Free energy of the spin-½ Heisenberg antiferromagnet in a field on the quartz net with two types of bond at T = 4

The infinite quartz net has sites A, B and C in each cell (x,y,z). With a bare letter meaning cell 0, the bonds of type 1 are the translates of A–B, A–B(−1,0,0), A–C(−1,0,−1), A–C(0,−1,−1) and B–C; those of type 2 are the translates of B–C(0,−1,0). Each site has Pauli matrices σ = (X, Y, Z), and H is the sum of σᵢ·σⱼ over bonds of type 1, (1/4) σᵢ·σⱼ over bonds of type 2 and −Zᵢ over sites. Bound f = −T ln tr e^(−H/T) per site.

Bounds are rounded outwards (lower ones down, upper ones up). Gaps and their scale Δ come from the printed numbers, and Δ is rounded up.

Cover the lattice with copies of a tile of N sites. The product of their Gibbs states gives Nf ≤ −T ln tr e^(−H_tile/T) + ⟨cut bonds⟩ (Gibbs–Bogoliubov). For a lower bound, put bonds related by H's symmetries in one class, and divide each coupling in the tile by the share of its class that the tiles keep. H is then the mean of that tiling's symmetric images, and as f is concave in H, Nf is at least the scaled tile's free energy.

The tile 1 = C(−1,0,−1), 2 = A, 3 = B has these levels, with Sᶻ = ΣZᵢ/2.
total spin 1/2: −4, 0
total spin 3/2: 2
These are without the field, which adds −2 Sᶻ.
The trace is e^(5/4) + e^(3/4) + 2e^(1/4) + 2e^(−1/4) + e^(−3/4) + e^(−5/4) ≈ 10.492, and the cut bonds add 0.0881, so f ≤ −3.1047. It lacks a class of bond, and so gives no lower bound.

The tile 1 = C(1,−1,0), 2 = B, 3 = C, 4 = A(1,0,0), 5 = B(1,0,0), 6 = A(1,0,1), repeated by (2,0,0), (0,1,0) and (1,0,1), has these levels.
total spin 0: the characteristic polynomial has the factor 64E³ + 784E² + 364E − 10125, and the levels are −10.156, −5.130, −11/4, −3/4, 3.036
total spin 1: −7.972, −5.460, −4.145, −3.826, −2.479, 0.279, 1.690, 2.689, 3.473
total spin 2: the characteristic polynomial has the factor 64E³ − 176E² − 500E + 519, and the levels are −2.269, −3/4, 0.859, 13/4, 4.160
total spin 3: 21/4
These are without the field, which adds −2 Sᶻ.
With them unrounded, the trace is e^(2.54) + e^(2.49) + e^(1.99) + e^(1.87) + e^(1.57) + … ≈ 120.44, and the cut bonds add 0.1157, so f ≤ −3.1748. Scaling 2–3, 2–4, 1–5, 4–5, 1–6, 3–6 by 2 makes the trace e^(5.08) + e^(4.49) + e^(3.99) + e^(3.49) + e^(3.23) + … ≈ 505.0, so f ≥ −4.1498.

These are the bounds from the tiles found to keep the most squared coupling, with times that leave out that search.
N | bonds kept | f ≥ | f ≤ | time
3 | 2 of 6 | – | −3.1047 | 0.02 s
6 | 6 of 12 | −4.1498 | −3.1748 | 0.04 s
9 | 9 of 18 | – | −3.2336 | 0.1 s
12 | 14 of 24 | −3.9307 | −3.2354 | 4 s

Now order the sites by z, then y, then x, then letter. Give each a shield, a few earlier sites, and let h be its bonds to earlier sites plus its field. By strong subadditivity, f is at least the mean over sites of ⟨h⟩ − T[S(site and shield) − S(shield)]. Each term alone is at least −T ln λmax(R), where R is e^(−h/T) traced over the site.
A has the earlier neighbours B(−1,0,0), C(−1,0,−1), C(0,−1,−1), and R has eigenvalues 2.152 (×2), 2.434 (×2), 2.815, 3.123, 3.445, 3.779. Its shield then grows by C(0,−1,0), C(0,0,−1).
B has the earlier neighbours A, C(0,−1,0), and R has eigenvalues 2.140, 2.167, 2.399, 2.519. Its shield then grows by C(0,0,−1), C(1,−1,−1), C(1,−1,0).
C has the earlier neighbour B, and R has eigenvalues 2.152, 2.434. Its shield then grows by C(1,−1,0), C(−1,0,0), C(−1,1,−1), C(0,0,−1).
So −(4/3) ln(3.779 × 2.519 × 2.434) gives f ≥ −4.20. The Markov entropy decomposition instead minimizes that mean over density matrices that agree wherever their images under H's symmetries overlap, with shields grown to k sites. Its gap to the best tiling's f ≤ −3.2354 is given relative to Δ = 0.768, the most that the best lower bound lets f lie below −T ln 2.
k | unknown averages | f ≥ | gap/Δ | time
1 | 48 | −3.7446 | 66% | 0.2 s
2 | 54 | −3.6596 | 55% | 0.2 s
3 | 108 | −3.6213 | 50% | 0.3 s
4 | 413 | −3.5512 | 41% | 0.7 s
5 | 1550 | −3.5401 | 40% | 9 s

These are some uncertified averages in the density matrices that attain those bounds.
average | k = 1 | k = 2 | k = 5
⟨XX⟩ on A, B | −0.360 | −0.310 | −0.289
⟨ZZ⟩ on A, B | −0.344 | −0.295 | −0.276
⟨XX⟩ on A, B(−1,0,0) | −0.376 | −0.358 | −0.279
⟨ZZ⟩ on A, B(−1,0,0) | −0.359 | −0.341 | −0.266
⟨XX⟩ on B, C | −0.295 | −0.298 | −0.294
⟨ZZ⟩ on B, C | −0.278 | −0.276 | −0.274
⟨XX⟩ on B, C(0,−1,0) | −0.139 | −0.139 | −0.089
⟨ZZ⟩ on B, C(0,−1,0) | −0.119 | −0.120 | −0.069
⟨Z⟩ on A | 0.062 | 0.067 | 0.072

With translations as the only lattice symmetry, k = 3 gives −3.6299. For comparison, the high-temperature series −T ln 2 − (97/32)T⁻¹ + (5/64)T⁻² + (5569/3072)T⁻³ is no bound. It is set beside the bounds on f here.
T | k = 3 ≥ | tiles ≤ | series
16 | −11.302 | −11.213 | −11.279
8 | −5.971 | −5.787 | −5.919
4 | −3.622 | −3.235 | −3.497
2 | −2.940 | −2.201 | −2.656
1 | −2.977 | −1.897 | −1.833